Is the CCSD density matrix that of any state? Carbonyl cyanide (C₃N₂O) with C1–N1 at 1.4 Å, (6e, 6o)

The model geometry is planar C2v, with these bond lengths in Å: C1–N1, C3–N2 1.14; C1–C2, C2–C3 1.46; C2–O 1.19. Angles: N1–C1–C2 180°, C2–C3–N2 180°, C3–C2–C1 108°. From there C1–N1 is set to 1.4 Å, the pieces moving rigidly. H is the Coulomb Hamiltonian of 6 electrons in the 6 natural orbitals of a ¹A′ CASSCF/6-31G solution, with 17 inner orbitals (15 a′, 2 a″) kept full. This finite model is defined by its integrals in double precision, and its lower bounds say nothing about the continuum.

Orbitals (Cs labels; main atomic weights):
1 (a′): σ(C1–N1); N1 2p 56%, C1 2p 22%
2 (a′): in-plane π(C1–N1); N1 2p 54%, C1 2p 45%
3 (a″): π(C1–N1); N1 2p 50%, C1 2p 47%
4 (a″): π*(C1–N1); N1 2p 50%, C1 2p 47%
5 (a′): in-plane π*(C1–N1); C1 2p 52%, N1 2p 46%
6 (a′): σ*(C1–N1); N1 2p 37%, C1 2s 32%

The determinant Φ with occupations |222000⟩ lies at −297.0406 hartree. E is H's lowest singlet eigenvalue, in millihartree (mEh) from there, and −E will be called the correlation energy. Which positivity conditions do the CCSD moments break, and does that take the CCSD energy below E?

Energy bounds are rounded outwards (lower ones down, upper ones up), and the Hartree–Fock, MP2, CCSD and CCSD(T) energies towards E. The bounds' gaps, and the percentages that follow, come from the printed numbers.

⟨H⟩ is linear in the one- and two-electron density matrices (the moments), so its minimum under conditions that every state obeys is a lower bound, here certified in interval arithmetic. The minimizing moments are called the optimum. With annihilators a, occupations n = a†a and their total N, ⟨B†B⟩ ≥ 0 for any linear combination B of monomials aa (D), a†a† (Q) or a†a (G). For aaa (T1) or a†aa (T2), the three-electron terms cancel in ⟨B†B + BB†⟩ ≥ 0. The moments are spin-invariant, and obey the sum rules ⟨X(N − 6)⟩ = ⟨XS_z⟩ = 0 for X = 1 or a†a.

Full CI (95 ¹A′ functions) gives a state Ψ with the leading weights |222000⟩ 0.862, |220200⟩ 0.033, |202020⟩ 0.032, |211110⟩ 0.030, |112011⟩ 0.012, |121101⟩ 0.012. Ψ proves E ≤ −185.87 and is numerically exact, so a lower bound's gap to that is its own slack. MP2, CCSD (iterated from the CISD amplitudes) and CCSD(T) are floating-point values for the same H, on the restricted Hartree–Fock solution that Φ relaxes to. Its HOMO–LUMO gap is 0.59 hartree. In mEh from Φ, it lies at −0.76, MP2 at −196.48, CCSD at −180.74 and CCSD(T) at −181.17.

The CCSD moments are symmetrized matrix elements between its left (Λ) and right states. They obey the sum rules and give its energy, but since the two states differ, squares need not be positive. Like the optima, they are uncertified. In this selection, n with no arrow counts both spins, and S is an orbital's spin.
rounded mean of | Ψ | CCSD | DQG+T1+T2 | DQG
n₁ | 1.957 | 1.959 | 1.956 | 1.951
n₂ | 1.873 | 1.883 | 1.869 | 1.856
n₃ | 1.872 | 1.882 | 1.868 | 1.853
n₄ | 0.128 | 0.118 | 0.132 | 0.147
n₅ | 0.126 | 0.117 | 0.131 | 0.144
n₆ | 0.044 | 0.041 | 0.045 | 0.049
a†₄↑a†₄↓a₃↓a₃↑ | −0.189 | −0.185 | −0.191 | −0.205
a†₅↑a†₅↓a₂↓a₂↑ | −0.186 | −0.182 | −0.188 | −0.200
a†₆↑a†₆↓a₁↓a₁↑ | −0.081 | −0.079 | −0.081 | −0.090
S₂·S₅ | −0.020 | −0.017 | −0.019 | −0.018
S₃·S₄ | −0.020 | −0.016 | −0.019 | −0.018

An eigenvalue is the least value of a condition's mean square over B with coefficients of norm 1. For the CCSD moments:
condition | eigenvalue | its operator B
D | −0.0012 | 0.71 a₅↓a₅↑ − 0.69 a₄↓a₄↑ + 0.12 a₂↓a₂↑ − 0.12 a₃↓a₃↑ + …
Q | −0.0012 | 0.71 a†₃↑a†₃↓ − 0.69 a†₂↑a†₂↓ + 0.13 a†₄↑a†₄↓ − 0.12 a†₅↑a†₅↓ + …
G | −0.00089 | 0.50 a†₂↑a₅↑ − 0.50 a†₂↓a₅↓ + 0.49 a†₃↑a₄↑ − 0.49 a†₃↓a₄↓ + …
T1 | −0.00006 | 0.48 a₆↑a₂↓a₂↑ − 0.41 a₆↑a₃↓a₃↑ + 0.34 a₅↓a₅↑a₁↑ − 0.34 a₄↓a₄↑a₁↑ − 0.28 a₅↑a₂↓a₁↑ + …
T2 | −0.0014 | 0.51 n₄↑a₃↑ + 0.39 n₄↓a₃↑ + 0.26 a†₆↑a₄↑a₁↑ − 0.26 a†₃↓a₄↓a₄↑ − 0.25 a†₅↑a₄↑a₂↑ + …

CCSD violates D, for example on orbitals 3 [π(C1–N1)], 4 [π*(C1–N1)] and 5 [in-plane π*(C1–N1)]. Take B₁ = a₃↓a₃↑, B₂ = a₄↓a₄↑ and B₃ = a₅↓a₅↑.
rounded mean of | Ψ | CCSD
B₁†B₁ = n₃↑n₃↓ | 0.9136 | 0.9187
B₂†B₂ = n₄↑n₄↓ | 0.0417 | 0.0369
B₃†B₃ = n₅↑n₅↓ | 0.0406 | 0.0359
B₁†B₂ = a†₃↑a†₃↓a₄↓a₄↑ | −0.1887 | −0.1847
B₁†B₃ = a†₃↑a†₃↓a₅↓a₅↑ | −0.0222 | −0.0215
B₂†B₃ = a†₄↑a†₄↓a₅↓a₅↑ | 0.0088 | 0.0091
For B = B₁ + 5B₂ − B₃, the last column gives ⟨B†B⟩ = 0.9187 + 25×0.0369 + 0.0359 − 10×0.1847 + 2×0.0215 − 10×0.0091 = −0.0179, against 0.0661 in Ψ.

CCSD violates Q, for example on orbitals 2 [in-plane π(C1–N1)], 3 [π(C1–N1)] and 5 [in-plane π*(C1–N1)]. Take B₁ = a†₅↑a†₅↓, B₂ = a†₃↑a†₃↓ and B₃ = a†₂↑a†₂↓.
rounded mean of | Ψ | CCSD
B₁†B₁ = (1−n₅↑)(1−n₅↓) = 1 − n₅↑ − n₅↓ + n₅↑n₅↓ | 0.9142 | 0.9192
B₂†B₂ = (1−n₃↑)(1−n₃↓) = 1 − n₃↑ − n₃↓ + n₃↑n₃↓ | 0.0416 | 0.0369
B₃†B₃ = (1−n₂↑)(1−n₂↓) = 1 − n₂↑ − n₂↓ + n₂↑n₂↓ | 0.0408 | 0.0360
B₁†B₂ = a₅↓a₅↑a†₃↑a†₃↓ = a†₃↑a†₃↓a₅↓a₅↑ | −0.0222 | −0.0215
B₁†B₃ = a₅↓a₅↑a†₂↑a†₂↓ = a†₂↑a†₂↓a₅↓a₅↑ | −0.1862 | −0.1823
B₂†B₃ = a₃↓a₃↑a†₂↑a†₂↓ = a†₂↑a†₂↓a₃↓a₃↑ | 0.0088 | 0.0092
For B = B₁ − B₂ + 5B₃, the last column gives ⟨B†B⟩ = 0.9192 + 0.0369 + 25×0.0360 + 2×0.0215 − 10×0.1823 − 10×0.0092 = −0.0159, against 0.0702 in Ψ.

CCSD violates G, for example on orbitals 2 [in-plane π(C1–N1)], 3 [π(C1–N1)], 4 [π*(C1–N1)] and 5 [in-plane π*(C1–N1)]. Take B₁ = a†₅↑a₃↓, B₂ = a†₄↑a₂↓ and B₃ = a†₃↑a₅↓.
rounded mean of | Ψ | CCSD
B₁†B₁ = n₃↓(1−n₅↑) = n₃↓ − n₃↓n₅↑ | 0.8905 | 0.8932
B₂†B₂ = n₂↓(1−n₄↑) = n₂↓ − n₂↓n₄↑ | 0.8904 | 0.8931
B₃†B₃ = (1−n₃↑)n₅↓ = n₅↓ − n₃↑n₅↓ | 0.0176 | 0.0106
B₁†B₂ = a†₃↓a₅↑a†₄↑a₂↓ = −a†₃↓a†₄↑a₅↑a₂↓ | −0.0047 | −0.0047
B₁†B₃ = a†₃↓a₅↑a†₃↑a₅↓ = −a†₃↑a†₃↓a₅↓a₅↑ | 0.0222 | 0.0215
B₂†B₃ = a†₂↓a₄↑a†₃↑a₅↓ = a†₂↓a†₃↑a₅↓a₄↑ | −0.1053 | −0.0982
For B = B₁ − 3B₂ − 26B₃, the last column gives ⟨B†B⟩ = 0.8932 + 9×0.8931 + 676×0.0106 + 6×0.0047 − 52×0.0215 − 156×0.0982 = −0.3123, against 3.2487 in Ψ.

The lower bounds L are:
conditions | L | gap over −E | seconds
DQ | −1116.42 | 501% | 0.1
DQG | −195.75 | 5.3% | 0.2
DQG+T1 | −192.85 | 3.8% | 0.3
DQG+T1+T2 | −188.06 | 1.2% | 1.2
Each comes with an identity ⟨H⟩ − L = a sum of squares, which holds for any moments that obey the sum rules. Split by condition, the certificates found give, in mEh:
certificate | moments | D | Q | G | T1 | T2 | rounding | ⟨H⟩ − L
DQ | Ψ | 499.08 | 431.46 | – | – | – | 0.01 | 930.55
DQ | CCSD | 502.24 | 433.43 | – | – | – | 0.01 | 935.68
DQG | Ψ | 0.42 | 1.21 | 8.23 | – | – | 0.02 | 9.88
DQG | CCSD | 0.30 | 1.20 | 13.50 | – | – | 0.01 | 15.01
DQG+T1 | Ψ | 0.64 | 0.21 | 4.64 | 1.49 | – | 0.00 | 6.98
DQG+T1 | CCSD | −0.25 | −0.09 | 10.85 | 1.59 | – | 0.01 | 12.11
DQG+T1+T2 | Ψ | 0.00 | 0.00 | 1.06 | 0.00 | 1.12 | 0.01 | 2.19
DQG+T1+T2 | CCSD | 0.00 | 0.00 | 5.72 | 0.00 | 1.60 | 0.00 | 7.32

CCSD is at least 5.13 mEh above E (about 2.8% of −E), although no state has its moments. CCSD(T) is at least 4.70 mEh above E (about 2.5% of −E). DQG already shows that MP2 is below E, and DQG+T1+T2 puts it at least 8.42 mEh below (about 4.5% of −E).